Moment hierarchy for the spin-1/2 Heisenberg model on the frustrated bilayer honeycomb lattice, J = (−1, 1, 0.5)

Spins 1/2 sit on the infinite frustrated bilayer honeycomb lattice. Its 2D cell has four sites (A1 to A4), and A4(−1,0) is A4 shifted by (−1,0) cells. Each cell's 14 bonds form three symmetry classes:
class 1, J₁ = −1: A1–A4, A1–A4(−1,0), A1–A4(0,−1), A2–A3, A2–A3(1,0), A2–A3(0,1) (in a layer, making separate nets)
class 2, J₂ = 1: A1–A3, A2–A4 (rungs, making dimers)
class 3, J₃ = 0.5: A1–A2, A1–A2(−1,0), A1–A2(0,−1), A3–A4, A3–A4(−1,0), A3–A4(0,−1) (diagonals between the layers, making separate nets)
H = Σ J Sᵢ·Sⱼ counts each bond once, with ħ = 1. Bound the ground-state energy per site, e.

Bounds and proved ranges are rounded outwards (lower ends down, upper ends up), and a tiny safety margin can shift even round values. Gaps and percentages come from the printed numbers.

Let c₁, c₂, c₃ be the means of ⟨S·S⟩ over each class. Then e = −1.5 c₁ + 0.5 c₂ + 0.75 c₃. Adding angular momenta shows −c₁ ≥ −1/4 on a bond, c₂ + c₃ ≥ −1 on a two-arm star (A1, A2, A3) and c₂ + 2c₃ ≥ −5/4 on a three-arm star (A1, A2, A3, A2(−1,0)). Multiplying by 1.5, 0.25 and 0.25 and summing gives e ≥ −0.9375.

Any state bounds e from above. These repeat a unit along the given cell vectors, perhaps with commuting or disjoint gates on top, so that interval arithmetic can evaluate them on the infinite lattice.
optimized unit | repeated by | e ≤
four unentangled spins | (1,0) (0,1) | −0.6875 + 10⁻⁶
four spins with 14 commuting gates exp(−iθSᶻSᶻ), one a bond, in local axes | (1,0) (0,1) | −0.7546
one 16-site cluster | (2,0) (0,2) | −0.7465
one 16-site cluster joined by four 4-site gates | (2,−2) (1,1) | −0.7626

The matrix ⟨P†Q⟩ over any list of operators is positive semidefinite in every state. A ground state averaged over symmetries keeps its energy, so entries can be equated under translations and 24 point operations, and many vanish or coincide by spin symmetries and time reversal. Optimizing over the remaining entries, or moments, is a semidefinite program, whose dual certificate is verified in interval arithmetic. The list is centred on A1, with 1 included, and reach is the sum of an operator's sites' distances from the centre, in bonds. For example, with A1, A4, A3 as sites 0 to 2, the matrix's real part, summed over components, includes
P \ Q | S₀ | S₁ | S₂ | iS₀×S₁ | iS₀×S₂
S₀ | 3/4 | c₁ | c₂ | −c₁ | −c₂
S₁ | c₁ | 3/4 | c₃ | c₁ | 0
S₂ | c₂ | c₃ | 3/4 | 0 | c₂
iS₀×S₁ | −c₁ | c₁ | 0 | 3/8 − (1/2)c₁ | (1/2)c₃
iS₀×S₂ | −c₂ | 0 | c₂ | (1/2)c₃ | 3/8 − (1/2)c₂

rung | operators added (how many) | moments | e ≥ | relative gap to −0.7626 | uncertified c₁, c₂, c₃ | seconds
1 | Sᵢ to reach 1 (8) | 5 | −2.0626 | 170% | 0.75, −0.75, −0.75 | <0.1
2 | Sᵢ to reach 4 (62) | 37 | −2.0626 | 170% | 0.75, −0.75, −0.75 | <0.1
3 | Sᵢ·Sⱼ on bonds to reach 8 (175) | 267 | −0.8531 | 12% | 0.25, −0.45, −0.35 | 0.4
4 | Sᵢ×Sⱼ on bonds to reach 6 (103) | 513 | −0.8004 | 5.0% | 0.24, −0.42, −0.31 | 1
5 | rank-2 SᵢSⱼ on bonds to reach 6 (103) | 513 | −0.8004 | 5.0% | 0.24, −0.42, −0.31 | 1
6 | products of spins two steps apart to reach 3 (108) | 1035 | −0.7880 | 3.3% | 0.23, −0.42, −0.31 | 3
7 | three-spin products to reach 2 (84) | 1291 | −0.7835 | 2.7% | 0.23, −0.41, −0.30 | 3
8 | Sᵢ to reach 6 (128); Sᵢ·Sⱼ on bonds to reach 12 (388); Sᵢ×Sⱼ on bonds to reach 8 (175); rank-2 SᵢSⱼ on bonds to reach 12 (388); three-spin products to reach 3 (240) | 4312 | −0.7794 | 2.2% | 0.23, −0.41, −0.30 | 74
Rank 2 is the symmetric traceless part of the tensor product, and pairs two steps apart get all three products. Three-spin products live on connected triples, as Sᵢ(Sⱼ·Sₖ) and Sᵢ·(Sⱼ×Sₖ). The levels of a bond require −c₁ ≥ −0.25, but rungs 1 and 2 have −0.75 and −0.75. Rung 3 has −0.25.

Starting from rung 7's −0.7835, each group of operators is either dropped or extended by one shell, and the extensions' gains were used to choose rung 8:
operators | e ≥ if dropped | next reach (how many) | moments | e ≥ if extended
Sᵢ | −0.7940 | 5 (92) | 1537 | −0.7821
Sᵢ·Sⱼ on bonds | −0.7837 | 9 (259) | 1494 | −0.7835
Sᵢ×Sⱼ on bonds | −0.7898 | 7 (163) | 1617 | −0.7824
rank-2 SᵢSⱼ on bonds | −0.7835 | 7 (163) | 1617 | −0.7835
products of spins two steps apart | −0.7880 | 4 (324) | 2065 | −0.7824
three-spin products | −0.7880 | 3 (240) | 1687 | −0.7823
Dropping Sᵢ costs most, 0.0105 or 50% of that rung's gap. Of the extensions that were run, that of Sᵢ gains most, 0.0014 or 6.7% of that rung's gap. Adding Sᵢ·Sⱼ on bonds gained 1.2095 at first, but only 0.0002 of that is lost by dropping them now.

Rung 8 raises the −0.9375 worked out above to −0.7794, with a separate certificate that isn't printed. So −0.7794 ≤ e ≤ −0.7626, which is 0.0751 to 0.0919 below the unentangled state's −0.6875. Quantum Monte Carlo on 896 sites at temperature 1/40 gives an uncertified −0.7705 ± 0.0001, 53% of the way from the lower bound to the upper. Minimizing and maximizing a mean under rung 7 and e ≤ −0.7626 bounds it too.
symmetry-averaged mean | rung 8, uncertified | best trial state | proved range
c₁ | 0.231 | 0.230 | 0.204 to 0.247
c₂ | −0.412 | −0.399 | −0.515 to −0.313
c₃ | −0.302 | −0.291 | −0.339 to −0.257
S·S on A1–A1(1,0) (2 steps) | 0.208 | not run | 0.149 to 0.243
S·S on A1–A3(1,0) (2 steps) | −0.220 | not run | −0.272 to −0.154
S·S on A1–A4(1,−1) (3 steps) | 0.202 | not run | ≥ 0.103
S·S on A1–A2(1,−1) (3 steps) | −0.207 | not run | not run
S·S on A1–A1(1,1) (4 steps) | 0.196 | not run | not run

At other values of J₂, rung 7 and a state with commuting gates, its repeating unit and angles chosen afresh for each row, give these bounds, beside the rung's uncertified means:
J₂ | e ≥ | e ≤ | relative gap | c₁ | c₂ | c₃ | S·S on A1–A1(1,0)
0.25 | −0.6453 | −0.6260 | 3.1% | 0.24 | −0.32 | −0.33 | 0.23
0.5 | −0.6876 | −0.6658 | 3.3% | 0.24 | −0.35 | −0.32 | 0.23
0.75 | −0.7337 | −0.7086 | 3.5% | 0.24 | −0.38 | −0.31 | 0.22
1.25 | −0.8372 | −0.8035 | 4.2% | 0.23 | −0.44 | −0.29 | 0.20
1.5 | −0.8945 | −0.8555 | 4.6% | 0.22 | −0.47 | −0.28 | 0.19
2 | −1.0204 | −0.9681 | 5.4% | 0.20 | −0.53 | −0.25 | 0.15